Closed-walk bounds for the Γ-matrix Kitaev model on the lonsdaleite lattice, K = (3, 1)

Spins 3/2, each with five anticommuting Hermitian matrices Γ that square to 1, sit on the infinite lonsdaleite lattice (hexagonal diamond). Its 3D cell has four sites (A1 to A4), and A2(−1,0,0) is A2 shifted by (−1,0,0) cells. Each cell's eight bonds form two symmetry classes:
class 1, K₁ = 3: A1–A2, A1–A2(−1,0,0), A1–A2(0,1,0), A3–A4, A3–A4(−1,0,0), A3–A4(0,1,0) (making sheets)
class 2, K₂ = 1: A1–A3, A2–A4(0,0,−1) (making dimers)
A site uses a different Γ for each of its bonds in H = Σ K ΓᵢΓⱼ. Bound the ground-state energy per site, e, without assuming a flux sector.

Bounds are rounded outwards (lower ones down, upper ones up), and any percentage after “over” down. Gaps come from the printed bounds.

Kitaev's mapping turns H into free Majorana fermions with conserved bond signs uᵢⱼ = −uⱼᵢ = ±1. For the best signs, e = −⟨|ε|⟩/2, averaged over the eigenvalues ε of Mᵢⱼ = iKuᵢⱼ. Row sums show |ε| ≤ 10. The moments μₙ = ⟨εⁿ⟩ count closed walks, and odd loops cancel against their reverses. Let w₁, w₂, w₃ be the mean product of iu around these loops, from −1 (π flux) to 1:
w₁: A1–A2–A1(1,0,0)–A2(1,1,0)–A1(1,1,0)–A2(0,1,0), two hexagons a cell
w₂: A1–A2–A1(1,0,0)–A3(1,0,0)–A4–A3, six hexagons a cell
w₃: A1–A3–A4–A3(1,0,0)–A1(1,0,0)–A2(1,1,0)–A1(1,1,0)–A2(0,1,0), twelve octagons a cell
With ΣK² = 28 at A1,
  μ₂ = 28
  μ₄ = 1324
  μ₆ = 73144 + 4374w₁ + 1458w₂
  μ₈ = 4368844 + 664848w₁ + 252720w₂ + 34992w₃
  μ₁₀ = 273726568 + 71405550w₁ + 30139290w₂ + 7348320w₃ + 3849120v
where −1 ≤ v ≤ 1 averages the 96 further loops a cell that 10 steps can trace.

Cauchy–Schwarz gives e ≥ −√μ₂/2 ≥ −2.6458. An even polynomial that touches t = |ε| from above at 4 and 8 uses more:
  180224 + 19200t² − 192t⁴ + t⁶ − 110592t = (t − 4)²(t − 8)²(176 + 24t + t²) ≥ 0.
Averaging gives 110592⟨|ε|⟩ ≤ 536760 + 4374w₁ + 1458w₂, which is at most 542592, at w₁ = 1 and w₂ = 1. So e ≥ −157/64 > −2.4532.

For a trial sector, take u = 1 along each bond as listed, but −1 on A2–A4(0,0,−1), repeated in every cell. Then w₁ = 1, w₂ = 1 and w₃ = 1, and this sector has μ₄ = 1324 and μ₆ = 78976. Hölder's inequality gives e ≤ −√(μ₂³/μ₄)/2 ≤ −2.0359, and polynomials under |ε| of degree 8, 12 and 32 give −2.2715, −2.3424 and −2.3938. An uncertified band sum is −2.3993.

Any even polynomial above |ε| on [0, 10] bounds e from below once every loop is given its worst flux. A linear program picks one of each degree, and Sturm's theorem checks it. The last two columns describe the uncertified optimum, and like the gap they use the loop relations.
degree | loop types | e ≥ | with loop relations | relative gap to −2.3938 | touches at t | w₁, w₂, w₃
2 | 0 | −2.6458 | −2.6458 | 11% | 5.3 | –
4 | 0 | −2.5220 | −2.5220 | 5.4% | 4.5, 10.0 | –
6 | 2 | −2.4508 | −2.4508 | 2.4% | 3.6, 8.0 | 1, 1
8 | 3 | −2.4375 | −2.4325 | 1.6% | 3.3, 7.3, 10.0 | 1, 1, 1
10 | 12 | −2.4272 | −2.4194 | 1.1% | 2.9, 6.3, 8.9 | 1, 1, 1
12 | 34 | −2.4272 | −2.4137 | 0.83% | 2.6, 5.7, 8.4, 10.0 | 1, 1, 1
14 | 185 | −2.4272 | −2.4092 | 0.64% | 2.4, 5.1, 7.6, 9.4 | 1, 1, 1
Loops of types 1 and 2 merge into one of type 3, whose sign is their product. That relation requires w₁ + w₂ − w₃ ≤ 1. Without the relations, the optimum at degree 8 has w₁ = 1, w₂ = 1 and w₃ = −1, which makes the left side 3.

The best lower bound is the table's entry for degree 14 with loop relations, from a separate polynomial that isn't printed. So −2.4092 ≤ e ≤ −2.3938. At degree 14 with the loop relations, w₁ ≤ 0.57 would force e ≥ −2.3936, so over 78% of those hexagons have zero flux; and w₃ ≤ −0.43 would force e ≥ −2.3929, so over 28% of those octagons have zero flux. The 0.0154 between the bounds is too wide for this energy argument to fix the sign of w₂ or w₃.